Quantum Max Cut on a graph with 7 vertices and 8 edges

On 7 qubits, hᵢⱼ = (1 − SWAPᵢⱼ)/2 projects on a singlet. Bound the top eigenvalue λ of Σ hᵢⱼ over the 8 edges 1–2, 1–5, 2–3, 3–4, 4–5, 5–6, 5–7, 6–7.

Bounds are rounded outwards (lower ones down, upper ones up). Percentages come from the printed bounds, and the share of λ that the matching achieves is rounded down.

Any state's score bounds λ from below. A maximum cut, {1,3,4,6,7} | {2,5}, misses 3–4, 6–7, and scores 6/2 as a product state. Singlets on the matching 1–5, 3–4, 6–7 leave 1/4 on the other edges, and score 3 + 5/4 = 4.25.

From above, a star of d edges has Σh ≤ (d+1)/2, so the positive parts of 2⟨h⟩ − 1 form a fractional matching. Its dual, yᵢ + yⱼ ≥ 1 with y = 1/2 on every vertex, gives λ ≤ (8 + 3.5)/2 = 5.75.

Squares of Hermitian operators are nonnegative, and expand by h² = h and {hᵢⱼ, hᵢₖ} = (hᵢⱼ + hᵢₖ − hⱼₖ)/2. Images are under the 4 symmetries generated by (6 7) and (1 4)(2 3).
  (3 − 2(h₁₂ + h₁₅))² = 9 − 6(h₁₂ + h₁₅) − 2h₂₅, weight 1, 2 images
  (3 − 2(h₁₂ + h₂₃))² = 9 − 6(h₁₂ + h₂₃) − 2h₁₃, weight 1, 2 images
  (3 − 2(h₁₅ + h₄₅))² = 9 − 6(h₁₅ + h₄₅) − 2h₁₄, weight 1
  (3 − 2(h₅₆ + h₅₇ + h₆₇))² = 9 − 6(h₅₆ + h₅₇ + h₆₇), weight 2
The weighted sum is ≥ 0, with constant 2×9 + 2×9 + 9 + 2×9 = 63. Dropping non-edges, each coefficient of −h should reach 12:
  1–2, 3–4: 2×6 = 12
  1–5, 4–5: 2×6 = 12
  2–3: 2×6 = 12
  5–6, 5–7: 2×6 = 12
  6–7: 2×6 = 12
So λ ≤ 63/12 = 5.25.

Diagonalization certifies 4.61803 ≤ λ ≤ 4.61804. Measured from the lower end, the stars are 25% off and these squares 14%. At level k of a hierarchy, a semidefinite program finds the best sum of squares of degree-k polynomials in Paulis or swaps:
  Pauli level 1 (10 moments): λ ≤ 6.1589, 33% off
  swap level 1 (47 moments): λ ≤ 4.7598, 3.1% off
  Pauli level 2 (47 moments): λ ≤ 4.6986, 1.7% off
  swap level 2 (81 moments, 0.6 s): λ ≤ 4.61804, <0.001% off

Uncertified ⟨h⟩ at swap level 1 (in brackets, one of several top eigenstates, symmetrized), for one edge of each symmetry class: 0.65 (0.78) on 1–2, 0.65 (0.56) on 1–5, 0.65 (0.42) on 2–3, 0.34 (0.25) on 5–6, 0.83 (1.00) on 6–7. The relaxation puts 4.114 on the 10 pairs within {1…5}, where a total spin ≥ 1/2 allows (5 − 1)(5 + 3)/8 = 4. That constraint alone gives 4.6694, closing 64% of the gap. Summed before rounding, the relaxation puts 3.260 on 1–2, 1–5, 2–3, 3–4, 4–5, whose top eigenvalue is ≈ 3.118. That constraint alone gives 4.61804, closing over 99% of the gap.

Total spin 7/2 scores 0. For each lower total spin S, the top eigenvalue, and its bound from swap level 1 with ⟨hS²⟩ = S(S+1)⟨h⟩ imposed:
  S = 5/2, irrep [6,1], dimension 7 − 1 = 6: x/2 ≈ 2.582, where x³ − 8x² + 16x − 7 = 0; bound 2.583
  S = 3/2, irrep [5,2], dimension 21 − 7 = 14: x/2 ≈ 4.141, where x³ − 14x² + 54x − 55 = 0; bound 4.167
  S = 1/2, irrep [4,3], dimension 35 − 21 = 14: x/2 ≈ 4.618, where x² − 14x + 44 = 0; bound 4.735
Only S = 1/2 has a bound reaching λ.

By the printed squares alone, the matching achieves 4.25/5.25 ≥ 80.9% of λ.